Saturation field of competing exchange on the pendant-spin trellis lattice, J = (1, 1, −1, 1)

Spins 1/2 sit on the infinite trellis lattice with one extra site hanging from every site. Its 2D cell has four sites (A1, A2, B1, B2), and A1(1,0) is A1 shifted by (1,0) cells. Each cell's seven bonds form four symmetry classes:
class 1, J₁ = 1: A1–A1(1,0), A2–A2(1,0) (making chains)
class 2, J₂ = 1: A1–A2, A1–A2(1,0) (making chains)
class 3, J₃ = −1: A1–A2(0,1) (making dimers)
class 4, J₄ = 1: A1–B2, A2–B1 (to the pendant sites, making dimers)
H = Σ J Sᵢ·Sⱼ − h Σ Sᶻᵢ counts each bond once, with ħ = 1. Bound h*, the least h at which the fully polarized state is a ground state.

Bounds are rounded outwards (lower ones down, upper ones up). Gaps come from the printed bounds.

Let p₁, p₂, p₃, p₄ average the singlet projector Π = 1/4 − S·S by class, and n average ν = 1/2 − Sᶻ. A cell's energy exceeds the polarized state's by −2p₁ − 2p₂ + p₃ − 2p₄ + 4hn. Since 0 ≤ Πᵢⱼ ≤ νᵢ + νⱼ, and the antiferromagnetic couplings sum to 5 at A1 and 1 at B1, h* ≤ 5.

Give a magnon, or one flipped spin, the amplitudes u = 6, 6, −1, −1 on A1, A2, B1, B2, changing sign with each step along the first axis. A bond's Π is then (Δu)²/2, and by class Σ(Δu)² is 2 × 12² = 288, 144, 0 and 2 × 7² = 98. So h* ≥ (288 + 144 + 98)/(2 × 74) = 265/74 > 3.581.

This optimized state lies below the polarized one for h under its entry, by interval arithmetic.
state | h* ≥
one magnon, with Bloch phases (151°, −105°) per cell | 3.703
A search for compact bound states of two, three or four magnons found none that beats one magnon.

Spread the coefficients of −2p₁ − 2p₂ + p₃ − 2p₄ + 4hn over a cluster to make an operator W, perhaps with added terms whose weights cancel over equivalent places. If W ≥ 0, then summing its symmetry copies shows that no state lies below the polarized one, so h* ≤ h. Here is one of 12 clusters tried with tuned weights, the best trade-off of bound and simplicity in its size range:
I, A1 with three of its six neighbours and two further sites: A1, B2, A2, A2(1,0), A1(0,−1), A1(1,−1)
The table has the best h at which a search by Newton's method certified each, to 0.001, with the number of free weights in brackets.
cluster | sites | equal weights | tuned weights | added pair terms | added three-site terms | gap relative to 3.703 | seconds
I | 6 | 5.841 | 3.704 (3) | 3.704 (5) | 3.704 (9) | 0.027% | 0.7

At h = 3.71, number the sites of I from 1 to 6 and share out these weights evenly:
Π, class 1, total −2: −2 over 3–4; 0 over 5–6
Π, class 2, total −2: −2 over 1–3, 1–4
Π, class 3, total 1: 1 over 3–5, 4–6
Π, class 4, total −2: −2 over 1–2
ν, A sites, total 7.42: 2.41 over 1; 5.01 over 3, 4; 0 over 5, 6
ν, B sites, total 7.42: 7.42 over 2
With 1 to 6 flipped spins, W's lowest levels are 0.0025, 0.082, 0.24, 1.5, 6.2, 15. Interval Cholesky factorization proves W ≥ 0.0024 outside the polarized state, where it vanishes, so h* ≤ 3.71. The table's 3.704 comes from a separate certificate at that h, with the weights tuned to seven decimals.

The best upper bound is the table's entry for I with tuned weights, whose certificate isn't printed. So 3.703 ≤ h* ≤ 3.704. The two sides are only 0.001 apart.